Boundary terms in a cluster bound for the pair-hopping model on the two-leg ladder at n = 2/3

Spin-½ electrons move on an infinite one-dimensional lattice with sites A and B in each cell. Each cell's bonds, with the far end's cell offset in brackets, are of two types:
  α (legs): A–A(1), B–B(1), with t = 1, W = 2
  β (rungs): A–B, with t = 1.5, W = 4.5
Each site has three bonds.

  H = Σ_bonds [−t T_ij − W P_ij] + Σ_sites U d_i,

with T_ij = Σ_σ (c†_iσ c_jσ + h.c.), n_i = n_i↑ + n_i↓, d_i = n_i↑ n_i↓ and P_ij = c†_i↑ c†_i↓ c_j↓ c_j↑ + h.c. Here U = 4. There are n = 2/3 electrons per site, or 4/3 per cell, and e is the ground-state energy per site.

Take the cluster A0 B0 A1 B1 A2 B2, with sites numbered 1 to 6 in that order. Sites are named by position, so B1 is site B of cell 1. Which equalities between the means of equivalent operators raise its lower bound on e most, starting from equal weights?

Bounds are rounded outwards (lower ones down, upper ones up). Gaps and percentages come from the printed numbers.

Averaging a ground state over the lattice's symmetries keeps its energy and gives equivalent terms equal means. All sites are equivalent. So if a cluster operator h has the same total coefficient, for each type of term, as one cell of H − μ Σ n_i, then 2e − (4/3)μ = ⟨h⟩, which is at least the lowest level λ of h over all sectors of particle number and Sᶻ. Each bound has its own best μ, and a cluster's means refer to a mixture of the lowest states of h with the right density. The cluster has the bonds α 13 24 35 46, β 12 34 56. Equal weights give
  h = −0.5(T_12 + T_13 + T_24 + T_34 + T_35 + T_46 + T_56) + (4/3)(d_1 + d_2 + d_3 + d_4 + d_5 + d_6) − (P_13 + P_24 + P_35 + P_46) − 1.5(P_12 + P_34 + P_56) − μ[(1/3)(n_1 + n_2 + n_3 + n_4 + n_5 + n_6)],
and e ≥ −2.0739 at μ ≈ 0.00. The largest sector has 400 states. Some of the means that should agree are (uncertified)
  d_1 0.214, d_3 0.169;
  T_12 1.278, T_34 0.740;
  P_12 0.413, P_34 0.271;
  n_1 0.714, n_3 0.573.

Upper bounds come from trial states. Uncorrelated sites, filled at random so as to minimize just the on-site terms, have energy 0. A BCS state (on-site pair amplitudes up to 0.17) gives e ≤ −1.7056. Matrix-product states of bond dimension 16, 40 and 100 give e ≤ −1.7899, −1.8063 and −1.8087. A gap is the distance from a lower bound to −1.8087, relative to the energy 1.8087 gained over the uncorrelated sites.

If operators F and G are equivalent in the lattice, a multiple of F − G may be added to h, and the best one forces ⟨F⟩ = ⟨G⟩. Below, operators are averaged over the permutations generated by (1 2)(3 4)(5 6) and (1 5)(2 6). We write X_ij = Σ_σ (c†_iσ c_jσ + h.c.) n_i,−σ, Y_ij = Σ_σ (c†_iσ c_jσ + h.c.)(n_i,−σ − n_j,−σ)² and R_kij = c†_k↑ c†_k↓ (c_i↓ c_j↑ + c_j↓ c_i↑) + h.c. For the five types of operator whose means disagree most, among simple ones on up to three orbitals, imposing just the most violated relation gives
  Y_12 − Y_34, with mean 0.619: e ≥ −2.0177;
  T_12 − T_34, with mean 0.538: e ≥ −2.0276;
  X_12 − X_34, with mean 0.324: e ≥ −2.0160;
  R_312 − R_134, with mean 0.205: e ≥ −2.0317;
  P_12 − P_34, with mean 0.142: e ≥ −2.0502.
Each step below makes such trials and keeps the best, reoptimizing all coefficients. An arrow is a translation, and ~ another symmetry.
step | F | G | their sites | ⟨F⟩, ⟨G⟩ before | both after | lower bound | its rise as a share of the starting gap
1 | X_12 | X_34 | A0 B0 → A1 B1 | 0.552, 0.228 | 0.420 | −2.0160 | 22%
2 | n_3 n_4 | n_1 n_2 | A1 B1 → A0 B0 | 0.311, 0.144 | 0.201 | −1.9853 | 12%
3 | n_3 | n_1 | A1 → A0 | 0.687, 0.657 | 0.667 | −1.9828 | 0.9%
4 | X_13 | X_31 | A0 A1 ~ A1 A0 | 0.259, 0.252 | 0.253 | −1.9820 | 0.3%
5 | d_1 T_24 | d_3 T_24 | A0 B0 B1 ~ A1 B0 B1 | 0.030, 0.023 | 0.022 | −1.9816 | 0.2%
6 | T_12 | T_34 | A0 B0 → A1 B1 | 1.184, 1.174 | 1.175 | −1.9814 | 0.1%
7 | P_12 | P_34 | A0 B0 → A1 B1 | 0.362, 0.356 | 0.356 | −1.9802 | 0.5%
8 | Y_12 | Y_34 | A0 B0 → A1 B1 | 0.935, 0.931 | 0.935 | −1.9799 | 0.1%
9 | d_3 T_12 | d_1 T_34 | A1 A0 B0 ~ A0 A1 B1 | 0.162, 0.159 | 0.160 | −1.9797 | 0.1%
10 | n_1 T_34 | n_3 T_12 | A0 A1 B1 ~ A1 A0 B0 | 0.651, 0.648 | 0.654 | −1.9789 | 0.3%
11 | R_134 | R_312 | A0 A1 B1 ~ A1 A0 B0 | 0.172, 0.169 | 0.171 | −1.9786 | 0.1%

Steps 1, 2, 4, 5, 8, 9, 10 and 11 bring in operators that h did not contain. Rounded to three decimals, the final certificate, at μ = −0.057, adds to h
  0.594(X_12 − X_34) − 0.401(n_3 n_4 − n_1 n_2) + 3.255(n_3 − n_1) + 0.338(X_13 − X_31) + 0.051(d_1 T_24 − d_3 T_24) + 1.021(T_12 − T_34) + 1.861(P_12 − P_34) − 0.022(Y_12 − Y_34) + 1.374(d_3 T_12 − d_1 T_34) + 1.26(n_1 T_34 − n_3 T_12) + 0.298(R_134 − R_312).
With 0, 1, 2, … electrons the lowest levels are about 0.00, −1.17, −3.02, −3.54, −3.881, −3.79, −3.81, −3.01, −2.35, −0.53, 0.54, 4.85, 8.23. The proved minimum gives e ≥ [−3.8811 − 0.057 × 4/3]/2 ≥ −1.9786.

Optimizing the weights of H's terms imposes 4 relations and gives −1.9833. Whole families, with S_i the spin at i and S_ij = ½ c†_i σ c_j + h.c. (σ being the Pauli matrices), add to that:
family | more relations | lower bound | share of that gap closed
+ X_ij | 3 | −1.9801 | 1.8%
+ n_k S_i·S_j | 3 | −1.9802 | 1.8%
+ Y_ij | 1 | −1.9809 | 1.4%
+ S_i·S_j | 1 | −1.9813 | 1.1%
+ S_k·S_ij | 3 | −1.9815 | 1.0%
+ n_k n_i n_j | 1 | −1.9817 | 0.9%
+ n_k T_ij | 3 | −1.9817 | 0.9%
+ R_kij | 3 | −1.9818 | 0.9%
+ n_i n_j | 1 | −1.9818 | 0.9%
+ d_k S_i·S_j | 3 | −1.9819 | 0.8%
+ n_i d_j | 3 | −1.9823 | 0.6%
+ d_k T_ij | 3 | −1.9828 | 0.3%
+ d_i d_j | 1 | −1.9829 | 0.2%
+ the families on up to two orbitals together | 10 | −1.9790 | 2.5%
+ the families on up to three orbitals together | 29 | −1.9767 | 3.8%
The first eight families' largest mismatches at the optimized weights are X_12 0.477 against X_34 0.454; n_1 S_3·S_4 −0.055 against n_3 S_1·S_2 −0.064; Y_12 0.955 against Y_34 0.909; S_3·S_4 −0.110 against S_1·S_2 −0.121; S_1·S_24 −0.080 against S_3·S_24 −0.087; n_1 n_2 n_3 0.091 against n_1 n_3 n_4 0.079; n_1 T_23 0.172 against n_3 T_14 0.150; R_314 0.168 against R_123 0.148.
The last row took 2 s from a warm start, and the eleven chosen relations reach 98% of its gain over their starting point.

The gap 0.1680 of the best bound splits among the terms of H by the difference of their uncertified means:
term | coefficient per site | mean in the bound | in the best trial state | part of the gap
d_i | 4 | 0.18767 | 0.19053 | 0.0114
T_ij on α bonds | −1 | 0.60647 | 0.50062 | 0.1059
P_ij on α bonds | −2 | 0.21414 | 0.18771 | 0.0529
T_ij on β bonds | −0.75 | 1.18780 | 1.18189 | 0.0044
P_ij on β bonds | −2.25 | 0.35635 | 0.35930 | −0.0066

Result: −1.9767 ≤ e ≤ −1.8087, a gap of 9.3%. The lower bound comes from adding the families on up to three orbitals together, by a separate certificate that is not shown. The best mean-field energy found, −1.7056, is too high by 0.1031 to 0.2711.